A particle in a polyiamond of 25 triangles

▲A ▼B ▲C ·· ▲D ·· ··
▼E ▲F ▼G ▲H ▼I ▲J ▼K
▲L ▼M ▲N ▼O ▲P ▼Q ▲R
▼S ·· ▼T ▲U ▼V ▲W ▼X
·· ·· ·· ▼Y ·· ·· ··

These equilateral triangles of side 1 are joined along their common edges. Bound the lowest eigenvalue λ₁ of the continuum −∇² with hard walls. Which corners limit the accuracy?

Bounds are rounded outwards (lower ones down, upper ones up), and the tabulated levels μ are rounded down. Gaps come from the printed bounds.

The area is 25√3/4, so Faber–Krahn gives λ₁ ≥ 1.678. Along the three lattice directions, chord lengths ℓ are at most (4, 4, 4) in P; (4, 4, 3) in F, G, H, J, M, N, O, Q, U and V; (4, 3, 3) in I and T. Each chord costs at least π²/ℓ², |∇ψ|² is 2/3 of the three squared derivatives' sum, and no triangle, listed or not, has a smaller Σ1/ℓ² than the first, so λ₁ ≥ (2π²/3)(1/16 + 1/16 + 1/16) ≥ 1.233.

Crouzeix–Raviart functions are linear on each triangle and match only at edge midpoints. Their lowest level μ obeys μu = 16u − 4s, where s sums u over the other edges of an edge's two triangles. By Collatz–Wielandt, the largest s/u for any positive u on the 29 inner edges bounds μ from below:

edge | u | s | s/u ≤
AB | 8 | 13 + 15 = 28 | 3.500
AE | 13 | 8 + 37 = 45 | 3.462
BC | 15 | 8 + 44 = 52 | 3.467
CG | 44 | 15 + 61 + 77 = 153 | 3.478
DI | 38 | 75 + 58 = 133 | 3.500
EF | 37 | 13 + 61 + 57 = 131 | 3.541
FG | 61 | 44 + 37 + 57 + 77 = 215 | 3.525
FM | 57 | 37 + 61 + 38 + 66 = 202 | 3.544
GH | 77 | 44 + 61 + 75 + 93 = 273 | 3.546
HI | 75 | 38 + 77 + 93 + 58 = 266 | 3.547
HO | 93 | 77 + 75 + 86 + 92 = 330 | 3.549
IJ | 58 | 38 + 75 + 33 + 59 = 205 | 3.535
JK | 33 | 58 + 59 = 117 | 3.546
JQ | 59 | 58 + 33 + 75 + 43 = 209 | 3.543
LM | 38 | 57 + 11 + 66 = 134 | 3.527
LS | 11 | 38 | 3.455
MN | 66 | 57 + 38 + 86 + 53 = 234 | 3.546
NO | 86 | 93 + 66 + 53 + 92 = 304 | 3.535
NT | 53 | 66 + 86 + 36 = 188 | 3.548
OP | 92 | 93 + 86 + 75 + 72 = 326 | 3.544
PQ | 75 | 59 + 92 + 72 + 43 = 266 | 3.547
PV | 72 | 92 + 75 + 49 + 39 = 255 | 3.542
QR | 43 | 59 + 75 + 17 = 151 | 3.512
RX | 17 | 43 + 16 = 59 | 3.471
TU | 36 | 53 + 49 + 24 = 126 | 3.500
UV | 49 | 72 + 36 + 24 + 39 = 171 | 3.490
UY | 24 | 36 + 49 = 85 | 3.542
VW | 39 | 72 + 49 + 16 = 137 | 3.513
WX | 16 | 17 + 39 = 56 | 3.500

So μ ≥ 16 − 4×110/31 = 56/31, from HO. Liu's bound 1/λ₁ ≤ 1/μ + (0.1893h)² allows for what such functions miss on triangles of side h. With h = 1 it gives λ₁ ≥ 1.696. From above, take a continuous piecewise linear ψ with these values on the lattice with h = 1/2, where dots lie on the wall:

     ·   ·   ·       ·
   ·   2   3   ·   ·   ·
 ·   3   6   6   ·   4   ·   ·   ·
   ·   6  11  12  12   9   4   ·
     ·   9  16  19  17  11   ·
   ·   4  11  18  20  16   9   ·
 ·   1   ·  10  16  16  12   5   ·
   ·   ·   ·   8  10   8   5   ·
     ·       ·   4   ·   ·   ·
               ·   ·
                 ·

With Σψ² = 4009 and Σψψ′ = 10251 over neighbouring pairs, λ₁ ≤ 32(12027 − 10251)/(12027 + 10251) ≤ 2.552. On finer meshes, the same two methods give:

h | edges | μ | lower | upper | gap/upper | time
1/2 | 133 | 2.127 | 2.087 | 2.541 | 18% | 8 ms
1/4 | 566 | 2.232 | 2.220 | 2.382 | 6.8% | 20 ms
1/8 | 2332 | 2.272 | 2.269 | 2.330 | 2.6% | 40 ms
1/16 | 9464 | 2.288 | 2.287 | 2.311 | 1.0% | 0.3 s (also bounding λ₂ to λ₅)

The finest mesh also proves λ₂ ≥ ρ = 4.59. For a normalized trial state u of energy Λ < ρ and a field σ with div σ = −Λu, let η² = ∫|σ − ∇u|². Lehmann–Goerisch gives 1/λ₁ ≤ 1/Λ + ρη²/(Λ²(ρ − Λ)).

degree | triangles | η² | lower | upper Λ | gap/upper | time
2 | 100 | 0.042 | 2.246 | 2.329 | 3.6% | 10 ms
4 | 100 | 0.0103 | 2.284 | 2.3053 | 0.92% | 20 ms
2 | 228, graded | 0.00603 | 2.292 | 2.305 | 0.56% | 10 ms
4 | 356, graded | 4.94×10⁻⁵ | 2.298795 | 2.2988949 | 0.0043% | 40 ms

At a corner of angle θ, ψ grows as r to the power 180°/θ. With degree 4 and no grading, the small triangles that touch singular corners hold these shares of η²:

corner shared by | angle | exponent | share
CDGHI | 300° | 3/5 | 53.9%
LMNST | 300° | 3/5 | 28.2%
JKQR | 240° | 3/4 | 5.3%
UVWY | 240° | 3/4 | 4.4%
EFLM | 240° | 3/4 | 4.2%
DIJK | 240° | 3/4 | 3.6%
the other six together | – | – | 0.1%

The rest of the mesh holds 0.3%.